A particle in a polyomino of 15 squares

· A · · · ·
· B C D · ·
E F G H I ·
J K L M N O

A to O are unit squares. Bound the lowest eigenvalue λ of the continuum −∇² in the lettered region, with ψ = 0 on its walls. Is the five-point finite-difference eigenvalue a bound here?

Bounds are rounded outwards (lower ones down, upper ones up). Gaps and percentages come from the printed bounds.

Enlarging the region lowers λ, so the enclosing 6×4 box gives λ ≥ π²(1/36 + 1/16) ≥ 0.8910. Rounding it into a disc of the same area 15 also lowers it (Faber–Krahn), so λ ≥ 2.4048²π/15 ≥ 1.211. Along a wall-to-wall chord of length ℓ, the kinetic energy is at least π²/ℓ² per unit probability. Summed over the axis-parallel chords through a point, 1/ℓ² is 1/36 + 1/16 = 13/144 in K; 1/25 + 1/16 = 41/400 in F; 1/36 + 1/9 = 5/36 in L and M; 1/25 + 1/9 = 34/225 in G and H; 1/16 + 1/9 = 25/144 in B; 1/9 + 1/9 = 2/9 in C and D; and no less in A, E, I, J, N and O. So λ ≥ 13π²/144 ≥ 0.8910.

The inscribed 3×3 rectangle BCDFGHKLM gives λ ≤ 2π²/9 ≤ 2.194. A better trial state mixes the normalized ground states of two rectangles, each extended by zero: u₁ on BCDFGHKLM (3×3, level 2.194) and u₂ on EFGHIJKLMN (5×2, level 2.863). Where they overlap, (∫uᵢuⱼ, ∫∇uᵢ·∇uⱼ) is (0.733, 1.10) for u₁u₂. These are rounded to the safe side, and ψ = 2u₁ + u₂ has ∫ψ² ≥ 7.932 and ∫|∇ψ|² ≤ 16.039, so λ ≤ 2.023.

Hersch's method gives each shared edge its own number p, and adds p∫ψ² over that edge to the energy on one side and −p∫ψ² on the other, which changes nothing in total. Each square then separates into intervals with these Robin coefficients at their ends (∞ at walls), and λ is at least the lowest square's level. The table gives each interval's two coefficients and its ground state, with rounded constants and coordinates measured within the square, and adds up the exact levels, each rounded down.

square | x ends: ground state | y ends: ground state | level ≥
A | (∞, ∞): sin(πx) | (−2.87, ∞): sinh(2.85(1−y)) | 9.869 − 8.128 = 1.741
B | (∞, −0.19): sin(1.44x) | (−0.9, 2.87): sinh(0.611(1−y) + 0.22) | 2.072 − 0.374 = 1.698
C | (0.19, 0.37): cos(0.727x − 0.26) | (−0.58, ∞): sin(1.08(1−y)) | 0.528 + 1.159 = 1.687
D | (−0.37, ∞): sin(1.29(1−x)) | (−0.99, ∞): sin(0.173(1−y)) | 1.668 + 0.029 = 1.697
E | (∞, −1.49): sinh(1.27x) | (0.47, ∞): sin(1.82(1−y)) | −1.623 + 3.323 = 1.700
F | (1.49, −0.34): sin(0.679x + 0.43) | (0.5, 0.9): cos(1.11y − 0.42) | 0.461 + 1.225 = 1.686
G | (0.34, 0.35): cos(0.808x − 0.40) | (0.56, 0.58): cos(1.02y − 0.50) | 0.652 + 1.039 = 1.691
H | (−0.35, 1.39): sin(0.639(1−x) + 0.43) | (0.49, 0.99): cos(1.13y − 0.41) | 0.408 + 1.275 = 1.683
I | (−1.39, ∞): sinh(1.12(1−x)) | (0.26, ∞): sin(1.72(1−y)) | −1.266 + 2.961 = 1.695
J | (∞, −0.91): sin(0.515x) | (∞, −0.47): sin(1.20y) | 0.265 + 1.431 = 1.696
K | (0.91, −0.26): sin(0.582x + 0.57) | (∞, −0.5): sin(1.17y) | 0.338 + 1.358 = 1.696
L | (0.26, 0.25): cos(0.699x − 0.36) | (∞, −0.56): sin(1.10y) | 0.489 + 1.209 = 1.698
M | (−0.25, 0.84): cos(0.563x + 0.42) | (∞, −0.49): sin(1.18y) | 0.316 + 1.382 = 1.698
N | (−0.84, 2.87): sinh(0.478(1−x) + 0.17) | (∞, −0.26): sin(1.39y) | −0.229 + 1.918 = 1.689
O | (−2.87, ∞): sinh(2.85(1−x)) | (∞, ∞): sin(πy) | −8.128 + 9.869 = 1.741

Hence λ ≥ 1.683, set by H. Subdividing tightens this. Each row below uses the optimal p on its grid for the lower bound, and Rayleigh–Ritz with piecewise biquadratic functions for the upper one. Graded parts grow as 1:3:5:… from both ends.

parts per side | numbers p | functions | lower | upper | gap/upper | time
1 | 20 | 41 | 1.691 | 1.782 | 5.1% | 8 ms
2 equal | 100 | 201 | 1.723 | 1.771 | 2.7% | 20 ms
4 equal | 440 | 881 | 1.744 | 1.767 | 1.3% | 40 ms
8 equal | 1840 | 3681 | 1.7552 | 1.7649 | 0.55% | 0.2 s
8 graded | 1840 | 3681 | 1.7590 | 1.7641 | 0.29% | 0.2 s
16 graded | 7520 | 15041 | 1.7624 | 1.7640 | 0.091% | 1.1 s

The certificate's 1.683 closes 85% of the gap between Faber–Krahn's 1.211 and the upper bound 1.7640.

On a box, the five-point Laplacian always underestimates λ. On this region it gives, in floating point:

spacing | inner points | eigenvalue | verdict
1/2 | 41 | 1.7891 | too high
1/3 | 106 | 1.7850 | too high
1/4 | 201 | 1.7806 | too high
1/6 | 481 | 1.7751 | too high
1/8 | 881 | 1.7721 | too high
1/12 | 2041 | 1.7690 | too high
1/16 | 3681 | 1.7675 | too high
1/24 | 8401 | 1.7661 | too high

So it is not a lower bound here.